Weighted clusters for the mixed-spin (1, 1/2) Heisenberg model on the Lieb lattice

Spins 1 (A sites) and 1/2 (B sites) sit on the infinite Lieb lattice (a square lattice with an extra site on every bond). Its 2D cell has three sites (A, B1, B2), and B1(0,1) is B1 shifted by (0,1) cells. Each cell's four bonds are equivalent, with J = 1: A–B1, A–B1(0,1), A–B2, A–B2(1,0).
H = Σ J Sᵢ·Sⱼ counts each bond once, with ħ = 1. Bound the ground-state energy per site, e.

Bounds are rounded outwards (lower ones down, upper ones up), and a tiny safety margin can shift even round values. Gaps and percentages come from the printed numbers.

Let c be the mean of ⟨S·S⟩ over the bonds. Then e = (4/3)c. Adding angular momenta shows 2c ≥ −3/2 on a two-arm star (B1, A, A(0,−1)). Multiplying by 2/3 gives e ≥ −1.0000.

Any state bounds e from above. These repeat a unit along the given cell vectors, perhaps with commuting or disjoint gates on top, so that interval arithmetic can evaluate them on the infinite lattice.
optimized unit | repeated by | e ≤
three unentangled spins | (1,0) (0,1) | −0.6666
three spins with 4 commuting gates exp(−iθSᶻSᶻ), one a bond, in local axes | (1,0) (0,1) | −0.8526
two 12-site clusters | (2,2) (2,−2) | −0.8339
one 12-site cluster joined by one 4-site, one 3-site and one 2-site gate | (2,0) (0,2) | −0.8873

For Anderson's cluster bound, spread one cell's total coupling, 4 for c, over the matching terms in a cluster, to make an operator W. Averaged over its symmetry copies, ⟨W⟩ = 3e in the ground state, so e ≥ λ/3 for its lowest eigenvalue λ. The weights can be tuned, and other terms added with weights that cancel over equivalent places, since neither changes that average. These are six of 38 clusters tried with tuned weights, each the best trade-off of bound and simplicity in its size range, except IV, picked as a weaker contrast:
I, B1 with its two neighbours: B1, A, A(0,−1)
II, a bond with two of its four neighbours and two further sites: A, B1, B2, B2(1,0), A(1,0), A(−1,0)
III, A with its four neighbours and three further sites: A, B1, B1(0,1), B2, B2(1,0), A(0,−1), A(1,0), A(−1,0)
IV, an octagon: A, B1, A(0,−1), B2(0,−1), A(−1,−1), B1(−1,0), A(−1,0), B2
V, A with its four neighbours and four further sites: A, B1, B2, B1(0,1), B2(1,0), A(1,0), A(−1,0), A(0,1), A(0,−1)
VI, A with its four neighbours and eight further sites: A, B1, B2, B1(0,1), B2(1,0), A(1,0), A(−1,0), A(0,1), A(0,−1), B1(0,−1), B2(−1,0), B1(0,2), B2(2,0)

The table has certified lower bounds on e, with the number of free weights in brackets. The gap is from a row's best bound to the best trial state's energy, relative to that energy's magnitude, 0.8873.
cluster | sites | bonds | equal weights | tuned weights | added pair terms | added four-site terms | gap | seconds
I | 3 | 2 | −1.0001 | none free | none free | not run | 13% | <0.1
II | 6 | 5 | −1.0127 | −0.9793 (2) | none free | none free | 10% | 0.1
III | 8 | 7 | −0.9794 | −0.9480 (4) | −0.9350 (11) | −0.9343 (63) | 5.3% | 0.8
IV | 8 | 8 | −0.9708 | none free | none free | none free | 9.4% | <0.1
V | 9 | 8 | −0.9592 | −0.9342 (1) | none free | none free | 5.3% | 0.3
VI | 13 | 12 | −1.0527 | −0.9335 (2) | −0.9325 (4) | not run | 5.1% | 15
On VI, tuned weights close 72% of the gap from −1.0527 and added pair terms 0.60%.

Number the sites of V from 1 to 9. Each row's terms share its weight evenly.
for | terms | equal weight | mean in a ground state of that W | tuned weight
c | 1–2, 1–3, 1–4, 1–5 | 2 | −0.607 | 2.7
c | 2–9, 3–7, 4–8, 5–6 | 2 | −0.831 | 1.3
Equal weights let c be −0.831 on 2–9 but −0.607 on the equivalent 1–2. Tuning gives these two terms the weights 0.33 and 0.68, and both means become −0.701 in a mixture of the tuned W's lowest states. For total Sᶻ = 1, 2, 3, 4, 5, W's lowest levels are −2.8026, −2.8026, −2.8026, −2.2423, −1.6085, and no other sector goes below the least of them. With these rounded weights, interval Cholesky factorization proves W ≥ −2.8026, so e ≥ −0.9342.

The best lower bound is the table's entry for VI with added pair terms, whose certificate isn't printed. So −0.9325 ≤ e ≤ −0.8873, which is 0.2207 to 0.2659 below the unentangled state's −0.6666. Quantum Monte Carlo on 972 sites at temperature 1/20 gives an uncertified −0.8959 ± 0.0002, 81% of the way from the lower bound to the upper.